Ground-state bootstrap of a triangle of double wells

On the whole of ℝ³, with ħ = 1, H = ½(p_x² + p_y² + p_z²) + V and
  V = −(x² + y² + z²) + (x⁴ + y⁴ + z⁴) + y²z² + 2[(x² − y²)² + (x² − z²)²].
Bound the ground energy E₀ on both sides.

Bounds, including derived ones, are rounded outwards (lower ones down, upper ones up). Widths and growth factors come from the printed numbers, and keep two significant digits.

Expanded, V = 5x⁴ − 4x²y² − 4x²z² + 3y⁴ + y²z² + 3z⁴ − x² − y² − z². The ground state is invariant under z → −z, y → −y, x → −x and (y, z) → (z, y). The partial derivatives of V are
  V_x = 20x³ − 8xy² − 8xz² − 2x
  V_y = −8x²y + 12y³ + 2yz² − 2y
  V_z = −8x²z + 2y²z + 12z³ − 2z
Stationarity, ⟨[H, O]⟩ = 0, gives
  O = xp_x: ⟨p_x²⟩ = 20⟨x⁴⟩ − 8⟨x²y²⟩ − 8⟨x²z²⟩ − 2⟨x²⟩
  O = yp_y: ⟨p_y²⟩ = −8⟨x²y²⟩ + 12⟨y⁴⟩ + 2⟨y²z²⟩ − 2⟨y²⟩
So E₀ = ⟨ε⟩, with ε = 15x⁴ − 12x²y² − 12x²z² + 9y⁴ + 3y²z² + 9z⁴ − 2x² − 2y² − 2z².

Every state has ⟨O†O⟩ ≥ 0, and the ground state also has ⟨O†[H, O]⟩ ≥ 0, as O cannot lower its energy. For O = ∂_x + W, with a polynomial W, these are ⟨P⟩ ≥ 0 and ⟨N⟩ ≥ 0, where
  P = xV_x + W² − W_x, N = ½V_xx − 2WV_x + 0.5|∇W|², and likewise in the other variables.

From below:
  O = ∂_x + 0.9x: P₁ = 20x⁴ − 8x²y² − 8x²z² − 1.19x² − 0.9
  O = ∂_y + 0.9y: P₂ = −8x²y² + 12y⁴ + 2y²z² − 1.19y² − 0.9
  O = ∂_z + 0.9z: P₃ = −8x²z² + 2y²z² + 12z⁴ − 1.19z² − 0.9
  ε − 0.5P₁ − 0.5P₂ − 0.5P₃ = 5x⁴ − 4x²y² − 4x²z² + 3y⁴ + y²z² + 3z⁴ − 1.405x² − 1.405y² − 1.405z² + 1.35
This equals 0.2 + vᵀGv, where the positive pivots of G's Gaussian elimination show that it is a sum of squares:
  v = (z², y², x², 1), G = [3, 0.5, −2, −0.7025; 0.5, 3, −2, −0.7025; −2, −2, 5, −0.7025; −0.7025, −0.7025, −0.7025, 1.15], pivots ≈ 3.0, 2.9, 2.7, 0.033
Hence E₀ ≥ 0.2.

From above:
  O = ∂_x + 6.5x: N₄ = −260x⁴ + 104x²y² + 104x²z² + 56x² − 4y² − 4z² + 20.125
  O = ∂_y + 4.9y: N₅ = 78.4x²y² − 117.6y⁴ − 19.6y²z² − 4x² + 37.6y² + z² + 11.005
  O = ∂_z + 4.9z: N₆ = 78.4x²z² − 19.6y²z² − 117.6z⁴ − 4x² + y² + 37.6z² + 11.005
  −ε − 0.07N₄ − 0.09N₅ − 0.09N₆ = 3.2x⁴ − 2.336x²y² − 2.336x²z² + 1.584y⁴ + 0.528y²z² + 1.584z⁴ − 1.2x² − 1.194y² − 1.194z² − 3.38965
This equals −4.9 + vᵀGv:
  v = (z², y², x², 1), G = [1.584, 0.264, −1.168, −0.597; 0.264, 1.584, −1.168, −0.597; −1.168, −1.168, 3.2, −0.6; −0.597, −0.597, −0.6, 1.51035], pivots ≈ 1.6, 1.5, 1.7, 0.060
Hence E₀ ≤ 4.9.

Give weight 1 to x, y and z and weight 2 to each momentum. Both conditions, for all O up to a total weight, and stationarity, for products of two such O, form a semidefinite program in the moments. Its least and greatest ⟨H⟩ bound E₀, and its duals are checked exactly. The width between the bounds is relative to the zero-point energy, E₀ − min V ≈ 2.68.

constraints | free moments | lower | upper | width | seconds
⟨V⟩ with position moments only | 6 | −0.5658 | none | — | 0.02
weight 2, without ⟨O†[H, O]⟩ ≥ 0 | 6 | 0.23 | none | — | 0.03
weight 2 (13 operators) | 6 | 0.23 | 4.77 | 1.7 | 0.05
weight 3 (32 operators) | 14 | 2.081 | 2.54 | 0.17 | 0.1
weight 4 (71 operators) | 27 | 2.1168 | 2.141 | 0.0090 | 0.3
weight 5 (140 operators) | 49 | 2.117996 | 2.11824 | 9.1×10⁻⁵ | 0.8
weight 6 (259 operators) | 81 | 2.11801848 | 2.1180208 | 8.7×10⁻⁷ | 5
weight 7 (448 operators) | 131 | 2.11801890 | 2.11801893 | 1.1×10⁻⁸ | 34

Trial states give E₀ ≤ 2.144 (Hartree product) and E₀ ≤ 2.11801911 (24 oscillator states a variable). The bootstrap's upper bound passes the first at weight 4.

With constraints left out at weight 5, each bound's distance from the opposite end of the best interval, [2.11801890, 2.11801893], grows by the factor in brackets:

restriction | lower | upper
momenta appear in no product | 2.061 (×2500) | 3.61 (×6700)
no O above weight 2 mixes variables | 2.098 (×870) | 2.27 (×690)
⟨O†[H, O]⟩ ≥ 0 only to weight 4, stationarity kept | 2.1168 (×53) | 2.141 (×100)
no O of weight 5 acts on x | 2.11719 (×36) | 2.132 (×63)
no O of weight 5 acts on y or z | 2.11704 (×43) | 2.132 (×63)

The same constraints bound other means. The further columns are uncertified.

mean of | certified at weight 5 | a loose optimum at weight 2, without ⟨O†[H, O]⟩ ≥ 0 | Hartree product state
x² | [0.23220, 0.23227] | 0.5620 | 0.23
y² | [0.25287, 0.25293] | 0.53 | 0.25
x²y² | [0.06577, 0.06583] | 0.30 | 0.056
y²z² | [0.06294, 0.06303] | 0.28 | 0.062
x⁴ | [0.13549, 0.13555] | 0.3159 | 0.13
p_x² | [1.19313, 1.19342] | 0.44 | 1.20

The loose optimum has ⟨x⁴⟩/⟨x²⟩² = 1.00, as if |x| took a single value, while the true ratio is in [2.511, 2.515]. O = y + 0.11x²y − 0.15y³ − 0.01yz² has zero mean, ⟨O[H, O]⟩ ≤ 0.4253 and ⟨O²⟩ ≥ 0.2195, so E₁ − E₀ ≤ 1.938 (diagonalization gives 1.934). The harmonic approximation min V + ½Σω, with min V ≈ −0.566 and ω ≈ 2.00, 2.71, 4.70, gives 4.139, which is provably too high.